Onsager's lower bound for Mc²⁺

The moscovium ion Mc²⁺ has 113 electrons and a fixed nucleus, with H = Σᵢ(−½∇ᵢ² − 115/rᵢ) + W (continuum, nonrelativistic, atomic units), where W sums 1/rᵢⱼ over 6328 pairs. Bound its lowest energy E by replacing W with a one-electron potential.

Bounds are rounded outwards (lower ones down, upper ones up). Gaps and percentages come from the printed numbers.

The Hartree–Fock determinant [Rn] 5f¹⁴ 6d¹⁰ 7s² 7p ²P° gives E ≤ −43583. Its repulsion, 15988, is a spherical Hartree energy of 16608 less X = 620 for exchange and self-interaction. Dropping W leaves hydrogenic shells with 2, 8, 18, 32, 50 and 3 electrons, so E ≥ −115²(2/2 + 8/8 + 18/18 + 32/32 + 50/50 + 3/72) ≥ −66677.

Smear each electron into a unit cloud ∝ exp(−|x − xᵢ|²/s²). By Newton's theorem two clouds repel by at most 1/rᵢⱼ, and the 113 clouds minus any screening charge σ have positive Coulomb energy, a square that we drop. If σ is a sum of Gaussians with charges q and radii a,

W ≥ Σᵢu(rᵢ) − D,  u(r) = Σq erf(r/√(a² + s²))/r − 1/(√(2π)s),  D = ΣΣqq′/√(π(a² + a′²)).

The electrons are now independent, so E is at least the sum of the 113 lowest levels of −½∇² − 115/r + u, less D. One Gaussian, with q = 83.1, a = 0.19 and s = 0.049, makes u = 83.1 erf(r/√0.038501)/r − 1/(0.049√(2π)) and D = 83.1²/(0.19√(2π)) ≤ 14499.69. Sturm counts bound the levels from below, per electron: 1s² −6143.71, 2s² −1196.12, 2p⁶ −1192.55, 3s² −323.08, 3p⁶ −316.38, 3d¹⁰ −302.28, 4s² −97.89, 4p⁶ −91.54, 4d¹⁰ −77.79, 4f¹⁴ −53.82, 5s² −50.61, 5p⁶ −47.93, 5d¹⁰ −42.62, 5f¹⁴ −34.95, 6s² −33.48, 6p⁶ −32.17, 6d¹⁰ −29.58, 5g³ −28.62, so E ≥ −31624.54 − 14499.69 ≥ −46125.

Mean radii run from 0.013 to 3.0, so let each electron take, at each r, the allowed s that makes u largest. Each row refits the parameters (the first four rows start from the later ones), and its gap is measured from −43583.

Gaussians in σ | total charge | allowed widths | E ≥ | gap | gap/X | seconds
1 | 83.1 | 0.049 | −46125 | 2542 | 4.10 | 0.7
6 | 112.11 | 0.038 | −45006 | 1423 | 2.30 | 0.8
6 | 112.16 | 0.022, 0.084 | −44475 | 892 | 1.44 | 0.9
6 | 112.6 | 0.017, 0.045, 0.15 | −44329 | 746 | 1.20 | 0.8
1 | 81.8 | all | −45676 | 2093 | 3.38 | 0.4
2 | 101.4 | all | −44421 | 838 | 1.35 | 0.5
3 | 108 | all | −44225 | 642 | 1.04 | 1
4 | 110.2 | all | −44197 | 614 | 0.990 | 1
5 | 112.3 | all | −44189 | 606 | 0.977 | 2
6 | 112.6 | all | −44188 | 605 | 0.976 | 2

Of the first row's gap, more Gaussians alone remove 44%, free widths alone 18%, and both 76%.

With the single width 0.038, (q, a) = (0.71, 0.032), (3.9, 0.046), (12.2, 0.072), (33.8, 0.17), (39.4, 0.47), (22.1, 1.2) gives D ≤ 15841.64 and, per electron, the lower bounds 1s² −6034.46, 2s² −1121.14, 2p⁶ −1108.40, 3s² −307.08, 3p⁶ −295.47, 3d¹⁰ −269.27, 4s² −94.08, 4p⁶ −87.61, 4d¹⁰ −74.04, 4f¹⁴ −53.36, 5s² −31.18, 5p⁶ −28.23, 5d¹⁰ −22.46, 5f¹⁴ −14.79, 6s² −14.25, 6p⁶ −13.24, 6d¹⁰ −11.60, 7s² −11.26, 7p −11.09, so E ≥ −29163.49 − 15841.64 ≥ −45006.

The last row's (q, a) = (1.5, 0.012), (5, 0.032), (13.1, 0.077), (32, 0.18), (39.2, 0.47), (21.8, 1.2) gives D ≤ 16567.53 (the unrounded sum of self-energies near 74.8, 312, 889, 2270, 1304, 158 and cross terms near 248, 285, 300, 141, 30.7, 886, 988, 469, 102, 2416, 1217, 268, 2812, 649, 748). At a few radii, with one term for each Gaussian and the smeared electron's self-energy last, adding the terms as rounded:

r | best s | u(r) | screened charge 115 − ru
0.01 | 0.0093 | 97 + 164 + 190 + 200 + 94 + 20 − 43 = 722 | 107.8
0.03 | 0.015 | 49 + 128 + 180 + 198 + 94 + 20 − 27 = 642 | 95.7
0.1 | 0.033 | 15.0 + 49.9 + 119.0 + 179.3 + 92.5 + 20.4 − 12.1 = 464.0 | 68.6
0.3 | 0.081 | 5.0 + 16.7 + 43.7 + 103.3 + 81.8 + 20.0 − 4.9 = 265.6 | 35.3
1 | 0.29 | 1.50 + 5.00 + 13.10 + 32.00 + 38.79 + 16.31 − 1.38 = 105.32 | 9.7
3 | 1.1 | 0.50 + 1.67 + 4.37 + 10.67 + 13.06 + 7.20 − 0.36 = 37.11 | 3.7

Its lowest levels, beside those of the bare nucleus:

subshell | electrons | −115²/2n² | level ≥ | running sum
1s | 2 | −6613 | −5903.24 | −11806.48
2s | 2 | −1653 | −1078.64 | −13963.76
2p | 6 | −1653 | −1053.16 | −20282.72
3s | 2 | −735 | −296.48 | −20875.68
3p | 6 | −735 | −282.97 | −22573.50
3d | 10 | −735 | −257.16 | −25145.10
4s | 2 | −413 | −86.88 | −25318.86
4p | 6 | −413 | −80.06 | −25799.22
4d | 10 | −413 | −67.04 | −26469.62
4f | 14 | −413 | −48.59 | −27149.88
5s | 2 | −265 | −23.26 | −27196.40
5p | 6 | −265 | −20.18 | −27317.48
5d | 10 | −265 | −14.48 | −27462.28
5f | 14 | −265 | −7.01 | −27560.42
6s | 2 | −184 | −5.17 | −27570.76
6p | 6 | −184 | −4.05 | −27595.06
6d | 10 | −184 | −2.18 | −27616.86
7s | 2 | −135 | −1.22 | −27619.30
7p | 1 | −135 | −0.96 | −27620.26

So E ≥ −27620.26 − 16567.53 ≥ −44188, and the gap of 605 is 1.4% of the upper bound's size and 3.8% of the repulsion. Deleting each Gaussian in turn, without refitting, costs 69, 416, 1525, 4061, 2088 and 196.

Evaluating each step in the determinant splits the gap (uncertified):

source | first row | last row
smearing | 928 | 261
square: clouds about their spherical mean | 542 | 338
square: that mean minus σ | 901 | 3
the rest: orbital relaxation, mesh and rounding | 171 | 3

The hole energy, u minus the potential of σ, stands in for exchange. Per electron:

orbital | ⟨r⟩ | s there | exchange | hole energy | ratio
1s | 0.013 | 0.010 | −40.8 | −62.5 | 1.5
2s | 0.054 | 0.022 | −17.4 | −30.1 | 1.7
2p | 0.046 | 0.020 | −17.4 | −33.4 | 1.9
3s | 0.13 | 0.040 | −9.30 | −16.7 | 1.8
3p | 0.13 | 0.040 | −9.17 | −17.7 | 1.9
3d | 0.11 | 0.035 | −9.07 | −18.7 | 2.1
4s | 0.27 | 0.073 | −5.14 | −9.43 | 1.8
4p | 0.27 | 0.073 | −4.99 | −9.65 | 1.9
4d | 0.26 | 0.070 | −4.75 | −9.83 | 2.1
4f | 0.24 | 0.065 | −4.41 | −10.0 | 2.3
5s | 0.53 | 0.14 | −2.77 | −5.10 | 1.8
5p | 0.54 | 0.14 | −2.62 | −5.05 | 1.9
5d | 0.57 | 0.15 | −2.32 | −4.83 | 2.1
5f | 0.63 | 0.17 | −1.79 | −4.31 | 2.4
6s | 1.1 | 0.32 | −1.15 | −2.30 | 2.0
6p | 1.2 | 0.36 | −1.01 | −2.12 | 2.1
6d | 1.4 | 0.43 | −0.722 | −1.72 | 2.4
7s | 2.6 | 0.93 | −0.270 | −0.740 | 2.7
7p | 3.0 | 1.1 | −0.241 | −0.613 | 2.5

Summed over the determinant's electrons, hole energies overshoot exchange by 43, 121, 162, 166, 80, 19 and 1.3 in shells n = 1, 2, 3, 4, 5, 6 and 7. The gap is 786 times the 7p orbital's binding energy, 0.770, far too coarse for ionization energies.